Relaxation rate of a kinetically constrained three-state chain

In equilibrium the sites of an infinite chain independently hold 0, 1 or 2, with probabilities 1/2, 1/4 and 1/4. Site i is redrawn at rate 1 in the surroundings 0·0, 0·1, 1·0, 1·1 and at rate 2 in the surroundings 1·2, 2·1, 2·2 (the dot is site i), and is frozen otherwise. Bound the generator's gap Δ.

All bounds are rounded outwards (lower ones down, upper ones up). The percentage width comes from the printed bounds.

Minus the generator is H = Σhᵢ, where hᵢ = g(1 − average over site i), and the rate g depends on the context, which is written with a dot for that site. A site with 1 on its right is always mobile, so that string can spread to free any site, and only constants are invariant.

On 2 free sites (in parentheses) between fixed ones, the slowest blocks of H are
0(00,01,10,11,12,20,21,22)2 (and 1 more with this spectrum): [[2,0,−1,0,0,−1,0,0], [0,2,0,−1,0,0,−1,0], [−2,0,7,−2,−2,−1,0,0], [0,−2,−4,9,−2,0,−1,0], [0,0,−4,−2,6,0,0,0], [−2,0,−1,0,0,7,−2,−2], [0,−2,0,−1,0,−4,9,−2], [0,0,0,0,0,−4,−2,6]]/4, characteristic polynomial x(x − 3)(2x² − 6x + 3)(x² − 3x + 1)(4x² − 12x + 7), eigenvalues 0, (3 − √5)/2, (3 − √3)/2, (3 − √2)/2, (3 + √2)/2, …
1(00,01,02,10,11,12,20,21,22)2 (and 1 more with this spectrum): [[2,0,0,−1,0,0,−1,0,0], [0,2,0,0,−1,0,0,−1,0], [0,0,4,0,0,−2,0,0,−2], [−2,0,0,7,−2,−2,−1,0,0], [0,−2,0,−4,9,−2,0,−1,0], [0,0,−4,−4,−2,12,0,0,−2], [−2,0,0,−1,0,0,7,−2,−2], [0,−2,0,0,−1,0,−4,9,−2], [0,0,−4,0,0,−2,−4,−2,12]]/4, characteristic polynomial x(2x − 1)(x − 3)(x² − 3x + 1)(2x² − 9x + 8)(2x² − 10x + 9), eigenvalues 0, (3 − √5)/2, 1/2, (5 − √7)/2, (9 − √17)/4, …

Upper bounds. A test function Σₓe^(ikx)uₓ gives Δ ≤ f/S, its Dirichlet form over its variance, per site. Below, [w] is 1 where the string w occurs and 0 elsewhere. For u = [002] at k = π, f sums probability × rate × |change|² over one direction of each move that contributes: 0(1→0)02 1/64 × 1/2 × 1; 00(2→0)00 1/64 × 1/2 × 1; 00(2→0)01 1/128 × 1/2 × 1; 00(2→0)1 1/64 × 1/2 × 1; 00(2→1)0 1/32 × 1/4 × 1; 00(2→1)1 1/64 × 1/4 × 1; 10(2→0)02 1/256 × 1/2 × 1; 20(2→0)02 1/256 × 1/2 × 1; 1(1→0)02 1/128 × 1/2 × 1; 1(2→0)02 1/128 × 1/2 × 1. S is the Fourier sum of the covariances at all distances. The best few distinct bounds from each length of string, with k the best multiple of π/2 or π/3 for each u:
u | mean | covariance at distance 0, 1, … | k | S | f | Δ ≤
[0] | 1/2 | 1/4 | 0 | 1/4 | 15/64 | 15/16
[00] | 1/4 | 3/16, 1/16 | 0 | 5/16 | 5/16 | 1
[02] | 1/8 | 7/64, −1/64 | π | 9/64 | 17/128 | 17/18
[002] | 1/16 | 15/256, −1/256, −1/256 | π | 15/256 | 13/256 | 13/15
[022] | 1/32 | 31/1024, −1/1024, −1/1024 | π | 31/1024 | 9/256 | 36/31
Optimizing u on 1, 2, 3, 4, 5 sites (2, 6, 18, 54, 162 parameters, 0.1 s) gives Δ ≤ 15/16, 0.720, 0.407, 0.322, 0.284 at k = 0, π, π, π, π.

Lower bounds. Let εₘ be the least nonzero level of m consecutive terms with the worst fixed boundary. Terms more than 1 apart commute, so their products are ≥ 0, and ‖h‖ ≤ 2. Squaring the block and adding its translates, as Knabe did, then gives Δ ≥ (mεₘ − 2)/(m − 1), which no length below makes positive. More flexibly, a semidefinite program makes Σᵢⱼhᵢhⱼ/(m − |i − j|) − γΣhᵢ/m + Y⊗1 − 1⊗Y ≥ 0 on the block, where Y acts on the excited states of m − 1 terms, within each class of strings that they connect. Over all translates Y cancels and only distant products are missing, so H² ≥ γH and Δ ≥ γ.
m | largest matrix | εₘ ≥ | that boundary | unknowns in Y | γ | seconds
2 | 9 | 0.3819 | 0…2 | 21 | fails (≈ −0.58) | 0.02
3 | 27 | 0.1748 | 0…2 | 292 | fails (≈ −0.082) | 0.08
4 | 81 | 0.1673 | 0…0 | 3057 | 0.0690 | 6
5 | 243 | 0.1445 | 0…0 | – | not run | 0.2

What mattered at m = 4. Each version of that inequality is limited by a worst block state (uncertified), whose products at distance 0, 1, … add up to about the best γ, in units of its energy. With Y = 0 it has 15, 35, 35, 15% of its energy on successive terms, whereas Y forces equal shares.
version | % of its energy in the leading contexts | products by distance | γ
Y = 0 | 2·2: 25.2, 0·0: 24.0, 1·2: 20.5, 2·1: 20.5, the rest: 9.8 | 1.662, −2.056, 0.133, 0.015 | none
no products beyond distance 1 | 2·2: 22, 0·0: 22, 1·2: 16, 2·1: 16, the rest: 24 | 1.536, −1.678 | none
full | 0·0: 29, 2·2: 19, 1·2: 13, 2·1: 13, the rest: 26 | 1.4512, −1.4707, 0.0737, 0.0149 | 0.0690

So 0.0690 ≤ Δ ≤ 0.284, a width of 76% of the upper bound.